The saturation field of the periodic Anderson model on the triangular lattice

Spin-½ electrons move on an infinite two-dimensional lattice. Each site i also has a second orbital, labelled i′. The bond vectors, in the lattice basis, are (1,0), (0,1), (1,1). Each site has six bonds.

  H = −Σ_bonds t T_ij + Σ_sites [U₂ d_i′ + ε′ n_i′ − v T_ii′],

with T_ij = Σ_σ (c†_iσ c_jσ + h.c.), n_i = n_i↑ + n_i↓ and d_i = n_i↑ n_i↓. Here t = 1, U₂ = 4, ε′ = −2 and v = 1. There are n = 2 electrons per site. A field adds −ω times the total Sᶻ. What is the least ω = ω_c at which the state with all spins up is a ground state?

Bounds are rounded outwards (lower ones down, upper ones up), and Lanczos's values of Δ up. Percentages come from the printed bounds.

A lower bound on ω_c. The polarized state cannot hop, and is an eigenstate of H with energy −2 per site. If one flipped spin changes H by Δ, a dilute gas of them wins for ω < −Δ. Apply S⁻_i, summed over the cells R with phase exp(ik·R) at k = (0, π). Lanczos's recursion from this state has the diagonal elements 0, 2/9, 1163/4122, ≈0.62067, ≈0.56840 and squared couplings 18, 1832/81, ≈18.993, ≈21.219. Numbers marked ≈ are rounded from exact fractions, which the later steps use. Two vectors give Δ = 1/9 − √(1/81 + 18) ≤ −4.1329, and further ones −6.1851, −7.0267 and −7.4747.
A larger basis has every configuration, up to translation, that H reaches in a few steps from a flip within one site. With 130 of them, the lowest Δ is about −3.753 at k = (0, 0), −5.559 at (0, π/2), −7.522 at (0, π), −4.308 at (π/3, −π/3), −6.613 at (2π/3, −2π/3), −8.362 at (2π/3, 2π/3) and −7.847 at (π, π/2). At k = (2π/3, 2π/3) the proved bounds are:
steps | configurations | ω_c is at least
1 | 22 | 5.8868
2 | 64 | 7.6647
3 | 130 | 8.3622
4 | 220 | 8.6982
6 | 472 | 8.9974
8 | 820 | 9.1224
The flip can also fall apart. A hole at k = (2π/3, 2π/3) changes H by at most −3.1925, and a distant down electron at k = (0, 0) by at most −6.1231, so ω_c ≥ 9.3156, which is better.

An upper bound. Spread the terms of one cell of H − ωSᶻ − μ Σ (n_i + n_i′) over equivalent places in a cluster operator h. The whole is then a positive sum of symmetric copies of h, so if all spins up is lowest in each, it is an exact ground state. The table has the least ω for which this was proved, with each type of term's total shared equally and with the shares optimized. Sites are named by position, so 10 is the site at (1,0).
row | sites | bonds | equal weights | optimized | excess over 9.3156 | seconds
(a) | 00 01 | 1 | 12.247 | 12.247 | 31% | <0.1
(b) | 00 01 11 | 3 | 9.317 | 9.317 | 0.015% | 0.3
(c) | 00 01 10 11 | 5 | 10.186 | 9.317 | 0.015% | 6

Row (a), with sites numbered from 1 as listed, has bonds 12. At ω = 12.25 and μ = 0, take
  h = −(T_11′ + T_22′)/2 − 3 T_12 + 4(d_1′ + d_2′)/2 − 2(n_1′ + n_2′)/2 − 12.25(Sᶻ_1 + Sᶻ_2)/2 − 12.25(Sᶻ_1′ + Sᶻ_2′)/2.
All spins up has −14.25. With Sᶻ lower by ½, 1, 3/2, … the lowest levels exceed that by about 0.001, 0.002, 3.92, 6.11, 10.04, 12.25, 18.38, 24.50. So ω_c ≤ 12.25. The table's 12.247 has a separate certificate, not shown, with less rounded coefficients.

Row (b) has bonds 12 13 23. At ω = 9.32 and μ = −1.465, take
  h = −(T_11′ + T_22′ + T_33′)/3 − 3(T_12 + T_13 + T_23)/3 + 4(d_1′ + d_2′ + d_3′)/3 − 0.535(n_1′ + n_2′ + n_3′)/3 + 1.465(n_1 + n_2 + n_3)/3 − 9.32(Sᶻ_1 + Sᶻ_2 + Sᶻ_3)/3 − 9.32(Sᶻ_1′ + Sᶻ_2′ + Sᶻ_3′)/3.
All spins up has −8.39. The levels exceed that by about 0.0006, 0.001, 0.002, 1.64, 3.10, 4.75, 6.20, 7.86, 9.32, 12.43, 15.53, 18.64. So ω_c ≤ 9.32. The table's 9.317 has a separate certificate.

Result: 9.3156 ≤ ω_c ≤ 9.317. So no larger complex can lie more than 0.0014 per flip below the best of the trial states. The upper bound comes from the separate certificate for row (b).